Density-matrix bounds for 1H-1,2,4-triazole (C₂H₃N₃) as the C2–H2 bond stretches, (8e, 8o)

The model geometry is planar Cs, with these bond lengths in Å: C1–N1 1.35; C1–N3 1.31; C2–N1 1.31; C2–N2 1.35; N2–N3 1.34; C1–H1 1.07; C2–H2 1.07; N2–H3 1.01. Angles: N3–C1–N1 114°, C2–N1–C1 104°, H1–C1–N1 123°, H2–C2–N1 126°, H3–N2–N3 121°. From there C2–H2 is set to r = 0.9, 1.07, 1.3, 1.6, 1.8, 2.1 and 2.7 Å, the pieces moving rigidly. At each point H is the Coulomb Hamiltonian of 8 electrons in the 8 natural orbitals of a ¹A′ CASSCF/6-31G solution, with 14 inner orbitals (13 a′, 1 a″) kept full. This finite model is defined by its integrals in double precision, and its lower bounds say nothing about the continuum.

Orbitals at 1.07 Å (Cs labels; main atomic weights):
1 (a′): σ(C2–N1, C2–H2); H2 1s 34%, C2 2s 30%, C2 2p 22%
2 (a′): σ(C2–N1); C2 2p 43%, N1 2p 41%
3 (a″): π(C1–N1, C2–N1); N1 2p 53%, C1 2p 26%
4 (a″): π(C1–N3); N3 2p 47%, C1 2p 25%
5 (a″): π*(N2–N3, C1–N3); N3 2p 39%, C1 2p 32%
6 (a″): π*(C1–N1, C2–N1); N1 2p 42%, C2 2p 35%
7 (a′): σ*(C2–N1); C2 2s 32%, N1 2p 27%, C2 2p 19%
8 (a′): σ*(C2–H2); H2 1s 49%, C2 2p 35%

E(r) is H's lowest singlet eigenvalue, in millihartree (mEh) from −240.664 hartree. The correlation energy will mean its depth below the restricted Hartree–Fock solution of H that is reached from Φ, the closed-shell determinant of these orbitals with most weight in that state. How do the lower bounds hold up along this path, and do MP2 or coupled cluster fall below them?

Energy bounds are rounded outwards (lower ones down, upper ones up), and MP2, CCSD and CCSD(T) energies towards E. The bounds' gaps, and the percentages that follow, come from the printed numbers.

⟨H⟩ is linear in the one- and two-electron density matrices (the moments), so its minimum under conditions that every state obeys is a lower bound, here certified in interval arithmetic. The minimizing moments are called the optimum. With annihilators a, occupations n = a†a and their total N, ⟨B†B⟩ ≥ 0 for any linear combination B of monomials aa (D), a†a† (Q) or a†a (G). For aaa (T1) or a†aa (T2), the three-electron terms cancel in ⟨B†B + BB†⟩ ≥ 0. The moments are spin-invariant, and obey the sum rules ⟨X(N − 8)⟩ = ⟨XS_z⟩ = 0 for X = 1 or a†a.

Full CI gives the trial state Ψ (¹A′), which is numerically exact, so the gaps below are the lower bounds' own slack.
r | natural occupations | weight of Φ | correlation energy | E ≤
0.9 Å | 1.99 1.98 1.95 1.91 0.09 0.06 0.02 0.01 | 0.91 | 106 | −78.920
1.07 Å | 1.98 1.98 1.95 1.91 0.09 0.06 0.02 0.02 | 0.91 | 111 | −111.896
1.3 Å | 1.98 1.96 1.95 1.91 0.09 0.06 0.04 0.02 | 0.90 | 119 | −91.107
1.6 Å | 1.98 1.94 1.92 1.90 0.09 0.08 0.06 0.02 | 0.88 | 132 | −38.424
1.8 Å | 1.98 1.94 1.90 1.86 0.14 0.09 0.06 0.02 | 0.85 | 145 | −5.959
2.1 Å | 1.98 1.94 1.90 1.73 0.27 0.09 0.06 0.02 | 0.79 | 168 | 30.800
2.7 Å | 1.98 1.94 1.90 1.39 0.61 0.10 0.07 0.02 | 0.63 | 230 | 64.156

Lower bounds, with each gap as a share of the correlation energy:
r | DQ | DQG | DQG+T1 | DQG+T1+T2
0.9 Å | −408 (310%) | −91.42 (12%) | −81.74 (2.7%) | −79.259 (0.32%)
1.07 Å | −537 (383%) | −125.28 (12%) | −114.90 (2.7%) | −112.272 (0.34%)
1.3 Å | −656 (475%) | −105.59 (12%) | −94.57 (2.9%) | −91.555 (0.38%)
1.6 Å | −715 (513%) | −54.09 (12%) | −42.70 (3.2%) | −38.994 (0.43%)
1.8 Å | −719 (492%) | −22.29 (11%) | −10.74 (3.3%) | −6.609 (0.45%)
2.1 Å | −705 (438%) | 13.68 (10%) | 25.57 (3.1%) | 30.071 (0.43%)
2.7 Å | −664 (317%) | 46.87 (7.5%) | 59.10 (2.2%) | 63.389 (0.33%)
mean seconds | 0.1 | 0.2 | 0.5 | 3.9

Next is the DQG optimum, uncertified. An eigenvalue is the least value of a condition's mean square over B with coefficients of norm 1 (– if above −10⁻⁵).
r | DQG gap | largest difference from Ψ's occupations | T1 eigenvalue | T2 eigenvalue | gap closed by T1
0.9 Å | 12.50 | 0.010 | −0.0075 | −0.014 | 77%
1.07 Å | 13.384 | 0.011 | −0.0080 | −0.016 | 78%
1.3 Å | 14.483 | 0.012 | −0.0093 | −0.018 | 76%
1.6 Å | 15.666 | 0.014 | −0.012 | −0.019 | 73%
1.8 Å | 16.331 | 0.014 | −0.013 | −0.021 | 71%
2.1 Å | 17.12 | 0.017 | −0.016 | −0.023 | 69%
2.7 Å | 17.286 | 0.020 | −0.018 | −0.027 | 71%

At 1.07 Å, Ψ has the leading weights |22220000⟩ 0.909, |22202000⟩ 0.031, |22111100⟩ 0.012 (digits are occupations of that point's natural orbitals, in order). The DQG optimum violates T2, for example on orbitals 3 [π(C1–N1, C2–N1)], 4 [π(C1–N3)], 5 [π*(N2–N3, C1–N3)] and 6 [π*(C1–N1, C2–N1)]. Take B₁ = a†₆↓a₅↑a₃↑, B₂ = a†₆↓a₅↑a₄↑ and B₃ = a†₆↓a₆↑a₄↑ (braces are anticommutators).
rounded mean of | Ψ | DQG
{B₁†, B₁} = n₃↑n₅↑(1−n₆↓) + (1−n₃↑)(1−n₅↑)n₆↓ = n₆↓ + n₃↑n₅↑ − n₃↑n₆↓ − n₅↑n₆↓ | 0.0473 | 0.0473
{B₂†, B₂} = n₄↑n₅↑(1−n₆↓) + (1−n₄↑)(1−n₅↑)n₆↓ | 0.0063 | 0.0029
{B₃†, B₃} = n₄↑n₆↑(1−n₆↓) + (1−n₄↑)(1−n₆↑)n₆↓ | 0.0058 | 0.0017
{B₁†, B₂} = [n₅↑(1−n₆↓) − (1−n₅↑)n₆↓]a†₃↑a₄↑ = (n₅↑ − n₆↓)a†₃↑a₄↑ | 0.0134 | 0.0118
{B₁†, B₃} = [(1−n₆↓) + n₆↓]a†₃↑a†₅↑a₆↑a₄↑ = a†₃↑a†₅↑a₆↑a₄↑ | 0.0081 | 0.0064
{B₂†, B₃} = [n₄↑(1−n₆↓) − (1−n₄↑)n₆↓]a†₅↑a₆↑ = (n₄↑ − n₆↓)a†₅↑a₆↑ | 0.0003 | −0.0029
For B = B₁ − 2B₂ − 2B₃, the last column gives ⟨B†B + BB†⟩ = 0.0473 + 4×0.0029 + 4×0.0017 − 4×0.0118 − 4×0.0064 − 8×0.0029 = −0.0303, against 0.0121 in Ψ. Alone, this 3×3 block gives E ≥ −124.98, closing 2.2% of the gap.

That optimum also violates T1, for example on orbitals 3 [π(C1–N1, C2–N1)], 4 [π(C1–N3)], 5 [π*(N2–N3, C1–N3)] and 6 [π*(C1–N1, C2–N1)]. Take B₁ = a₅↑a₄↑a₃↓ and B₂ = a₆↑a₄↑a₃↓.
rounded mean of | Ψ | DQG
{B₁†, B₁} = n₃↓n₄↑n₅↑ + (1−n₃↓)(1−n₄↑)(1−n₅↑) = 1 − n₃↓ − n₄↑ − n₅↑ + n₃↓n₄↑ + n₃↓n₅↑ + n₄↑n₅↑ | 0.0119 | 0.0088
{B₂†, B₂} = n₃↓n₄↑n₆↑ + (1−n₃↓)(1−n₄↑)(1−n₆↑) | 0.0081 | 0.0021
{B₁†, B₂} = [n₃↓n₄↑ − (1−n₃↓)(1−n₄↑)]a†₅↑a₆↑ = −(1 − n₃↓ − n₄↑)a†₅↑a₆↑ | −0.0043 | −0.0070
In the last column the cross term's size exceeds the Cauchy–Schwarz limit √(0.0088×0.0021) = 0.0043. For B = B₁ + B₂, ⟨B†B + BB†⟩ = 0.0088 + 0.0021 − 2×0.0070 = −0.0031, against 0.0114 in Ψ. Alone, this 2×2 block gives E ≥ −125.21, closing 0.5% of the gap.

At 2.7 Å, where the DQG gap is largest in mEh, Ψ has the leading weights |22220000⟩ 0.633, |22202000⟩ 0.272, |22020200⟩ 0.019. The DQG optimum violates T1, for example on orbitals 2 [π(C1–N1, C2–N1)], 3 [π(C2–N1, C1–N3)] and 7 [π*(C1–N1, C2–N1)]. For B = a₇↑a₃↑a₂↑, {B†, B} = n₂↑n₃↑n₇↑ + (1−n₂↑)(1−n₃↑)(1−n₇↑) = 1 − n₂↑ − n₃↑ − n₇↑ + n₂↑n₃↑ + n₂↑n₇↑ + n₃↑n₇↑ has the mean 0.002 in Ψ, but −0.006 in that optimum. Alone, this inequality gives E ≥ 47.10, closing 1.3% of the gap.

That optimum also violates T2, for example on orbitals 3 [π(C2–N1, C1–N3)], 4 [σ(C2–H2)] and 5 [σ*(C2–H2)]. For B = a†₃↓a₅↑a₄↑, {B†, B} = (1−n₃↓)n₄↑n₅↑ + n₃↓(1−n₄↑)(1−n₅↑) = n₃↓ − n₃↓n₄↑ − n₃↓n₅↑ + n₄↑n₅↑ has the mean 0.002 in Ψ, but −0.004 in that optimum. Alone, this inequality gives E ≥ 46.97, closing 0.6% of the gap.

MP2, CCSD (iterated from the CISD amplitudes) and CCSD(T) are floating-point values for the same H, on the restricted Hartree–Fock solution that Φ relaxes to. A ? means that the printed bounds do not decide. Unmarked values lie above E.
r | HOMO–LUMO gap (hartree) | MP2 | CCSD | CCSD(T)
0.9 Å | 0.60 | −49.4 | −78.17 | −78.724
1.07 Å | 0.60 | −80.8 | −111.07 | −111.68
1.3 Å | 0.60 | −56.8 | −90.16 | −90.86
1.6 Å | 0.59 | 2.4 | −37.28 | −38.13
1.8 Å | 0.51 | 41.3 | −4.68 | −5.66
2.1 Å | 0.42 | 90.9 | 32.26 | 30.999
2.7 Å | 0.31 | 152.1 | 65.68 | 63.44 ?
None of the values shown falls below a lower bound.

One point's lower bound and another's upper bound enclose E(2.7 Å) − E(1.07 Å), which the trial energies put at 176.052.
conditions | at least | at most | width over that
DQG | 46.87 − (−111.896) = 158.766 | 64.156 − (−125.28) = 189.436 | 17%
DQG+T1 | 59.10 − (−111.896) = 170.996 | 64.156 − (−114.90) = 179.056 | 4.6%
DQG+T1+T2 | 63.389 − (−111.896) = 175.285 | 64.156 − (−112.272) = 176.428 | 0.65%
DQG proves that 1.07 Å is the lowest of these points in this orbital space, whereas DQ cannot rule out 0.9 Å, 1.3 Å, 1.6 Å, 1.8 Å, 2.1 Å or 2.7 Å.